A sum of squares for a compass model in a field on a graph of five sites and five bonds

Each site has a spin ½ with Pauli matrices X, Y, Z, and a string is a product of these. Enclose the lowest eigenvalue E₀ of
  (a) H = −Y₁Y₂ − X₂X₃ − Z₂Z₄ − Z₂Z₅ − 2X₄X₅ − Y₁ − Y₂ − Y₃ − 2Y₄ − 2Y₅
  (b) H = −Y₁Y₂ − X₂X₃ − 2Z₂Z₄ − 2Z₂Z₅ − X₄X₅ − Z₁ − Z₂ − Z₃ − Z₄ − Z₅

Bounds are rounded outwards (lower ones down, upper ones up). Unless stated otherwise, percentages come from the rounded numbers as printed.

(a) Giving each term its own lowest eigenvalue, E₀ ≥ −13. The aim is to write the energy as a constant plus squares A†A, whose means cannot be negative. H is unchanged by the site permutation (4 5). Average the ground state over the group that this generates, and write ≃ between operators that then have equal means. Then H ≃ −Y₁Y₂ − X₂X₃ − 2Z₂Z₄ − 2X₄X₅ − Y₁ − Y₂ − Y₃ − 4Y₄. In A†A, two strings with real coefficients leave a cross term only if they commute, and a relative factor i reverses that. Take
  A₁ = 9 − 3Y₁Y₂ − 2X₂X₃ − 2Z₂Z₄ − 2Z₂Z₅ − 3Y₁ − 3Y₂
    A₁² = 120 − 36Y₁Y₂ − 36X₂X₃ − 36Z₂Z₄ − 36Z₂Z₅ − 36Y₁ − 36Y₂ + 12Y₁X₂X₃ + 8Z₄Z₅ + 12Y₁Z₂Z₄ + 12Y₁Z₂Z₅ ≃ 120 − 36Y₁Y₂ − 36X₂X₃ − 72Z₂Z₄ − 36Y₁ − 36Y₂ + 12Y₁X₂X₃ + 8Z₄Z₅ + 24Y₁Z₂Z₄
  A₂ = 3X₂X₃ − Y₁ − 3iX₂Z₃
    A₂†A₂ = 19 − 6Y₁X₂X₃ − 18Y₃
  A₃ = 8Z₂Z₄ + 3Z₂Z₅ − 2Y₁ + 6iZ₂X₄
    A₃†A₃ = 113 + 48Z₄Z₅ − 32Y₁Z₂Z₄ − 96Y₄ − 12Y₁Z₂Z₅ ≃ 113 + 48Z₄Z₅ − 44Y₁Z₂Z₄ − 96Y₄
  A₄ = 3X₄ − 3X₅ − 2iZ₄ + 2iZ₅
    A₄†A₄ = 26 − 18X₄X₅ − 12Y₄ − 12Y₅ − 8Z₄Z₅ ≃ 26 − 18X₄X₅ − 24Y₄ − 8Z₄Z₅
Let W = 2A₁² + 4A₂†A₂ + A₃†A₃ + 8A₄†A₄, and compare it with the energy term by term:
operator | coefficient in W | in 72H
Y₁Y₂ | 2·(−36) = −72 | −72
X₂X₃ | 2·(−36) = −72 | −72
Z₂Z₄ | 2·(−72) = −144 | −144
X₄X₅ | 8·(−18) = −144 | −144
Y₁ | 2·(−36) = −72 | −72
Y₂ | 2·(−36) = −72 | −72
Y₃ | 4·(−18) = −72 | −72
Y₄ | −96 + 8·(−24) = −288 | −288
Y₁X₂X₃ | 2·12 + 4·(−6) = 0 | 0
Z₄Z₅ | 2·8 + 48 + 8·(−8) = 0 | 0
Y₁Z₂Z₄ | 2·24 − 44 = 4 | 0
1 | 2·120 + 4·19 + 113 + 8·26 = 637 | 0
So 72H ≃ W − 637 − 4Y₁Z₂Z₄. As ⟨W⟩ ≥ 0 and no string's mean exceeds 1 in size, E₀ ≥ (−637 − 4)/72 = −641/72 ≥ −8.9028.

For an upper bound, start from the state with Y₁ = Y₂ = Y₃ = Y₄ = Y₅ = 1. With c = cos θ and s = sin θ, U = exp(iθG/2) has U†PU = cP + i·sPG if P anticommutes with G. Apply U in turn for
  G = X₄Z₅, c₁ = 15/17, s₁ = 8/17
  G = X₂Z₃, c₂ = 24/25, s₂ = 7/25
  G = Z₂X₄, c₃ = 40/41, s₃ = −9/41
Only products of the fixed strings have nonzero means in the starting state, so ⟨Y₁Y₂⟩ = ⟨Y₂⟩ = c₂c₃ = 192/205, ⟨X₂X₃⟩ = s₂c₃ = 56/205, ⟨Z₂Z₄⟩ = −c₁s₃ = 135/697, ⟨Z₂Z₅⟩ = 0, ⟨X₄X₅⟩ = s₁ = 8/17, ⟨Y₁⟩ = 1, ⟨Y₃⟩ = c₂ = 24/25, ⟨Y₄⟩ = c₁c₃ = 600/697, ⟨Y₅⟩ = c₁ = 15/17. This gives ⟨H⟩ = −192/205 − 56/205 − 135/697 − 2·(8/17) − 1 − 192/205 − 24/25 − 2·(600/697) − 2·(15/17) ≤ −8.7275.

Hence −8.9028 ≤ E₀ ≤ −8.7275, a gap of 2.0% of the trial energy's depth below the spectrum's mean (at 0). Numerically (uncertified) E₀ ≈ −8.8006, so the lower bound has 58% of the slack. Of the unrounded lower bound's slack in the ground state, in shares rounded to add up, the squares in turn hold 21%, 3%, 31%, under 1%, and the leftover terms 45%.

(b) Term by term, E₀ ≥ −12. Average as before. Then H ≃ −Y₁Y₂ − X₂X₃ − 4Z₂Z₄ − X₄X₅ − Z₁ − Z₂ − Z₃ − 2Z₄. Take
  A₁ = 4 − Z₂ − 3Z₅ + 2iX₄Y₅ − iZ₂X₄Y₅
    A₁†A₁ = 31 − 12Z₂ − 24Z₅ + 6Z₂Z₅ − 12X₄X₅ + 6Z₂X₄X₅ ≃ 31 − 12Z₂ − 24Z₄ + 6Z₂Z₄ − 12X₄X₅ + 6Z₂X₄X₅
  A₂ = 9 − 9Z₂Z₅ + iX₄Y₅ − 2iY₁X₂Z₅ + 2iY₂X₃Z₅
    A₂†A₂ = 171 − 162Z₂Z₅ − 18Z₂X₄X₅ − 36Y₁Y₂ − 36X₂X₃ ≃ 171 − 162Z₂Z₄ − 18Z₂X₄X₅ − 36Y₁Y₂ − 36X₂X₃
Let W = 3A₁†A₁ + A₂†A₂:
operator | in W | in 36H
Y₁Y₂ | −36 | −36
X₂X₃ | −36 | −36
Z₂Z₄ | 3·6 − 162 = −144 | −144
X₄X₅ | 3·(−12) = −36 | −36
Z₁ | 0 | −36
Z₂ | 3·(−12) = −36 | −36
Z₃ | 0 | −36
Z₄ | 3·(−24) = −72 | −72
Z₂X₄X₅ | 3·6 − 18 = 0 | 0
1 | 3·31 + 171 = 264 | 0
So 36H ≃ W − 264 − 36Z₁ − 36Z₃. Thus E₀ ≥ (−264 − 36 − 36)/36 = −28/3 ≥ −9.3334.

For an upper bound, start from the state with Z₁ = Z₂ = Z₃ = Z₄ = Z₅ = 1. Apply U in turn for
  G = X₂Y₃, c₁ = 40/41, s₁ = −9/41
  G = X₄Y₅, c₂ = 40/41, s₂ = −9/41
  G = X₁Y₂, c₃ = 40/41, s₃ = 9/41
Then ⟨Y₁Y₂⟩ = s₃ = 9/41, ⟨X₂X₃⟩ = −s₁c₃ = 360/1681, ⟨Z₂Z₄⟩ = ⟨Z₂Z₅⟩ = c₁c₂c₃ = 64000/68921, ⟨X₄X₅⟩ = −s₂ = 9/41, ⟨Z₁⟩ = c₃ = 40/41, ⟨Z₂⟩ = c₁c₃ = 1600/1681, ⟨Z₃⟩ = c₁ = 40/41, ⟨Z₄⟩ = ⟨Z₅⟩ = c₂ = 40/41. This gives ⟨H⟩ = −9/41 − 360/1681 − 2·(64000/68921) − 2·(64000/68921) − 9/41 − 40/41 − 1600/1681 − 40/41 − 40/41 − 40/41 ≤ −9.2218.

Hence −9.3334 ≤ E₀ ≤ −9.2218, a gap of 1.2% of the trial energy's depth below the spectrum's mean (at 0). Numerically E₀ ≈ −9.2515, so the lower bound has 73% of the slack. The squares hold 37%, 28%, and the leftover terms 35%.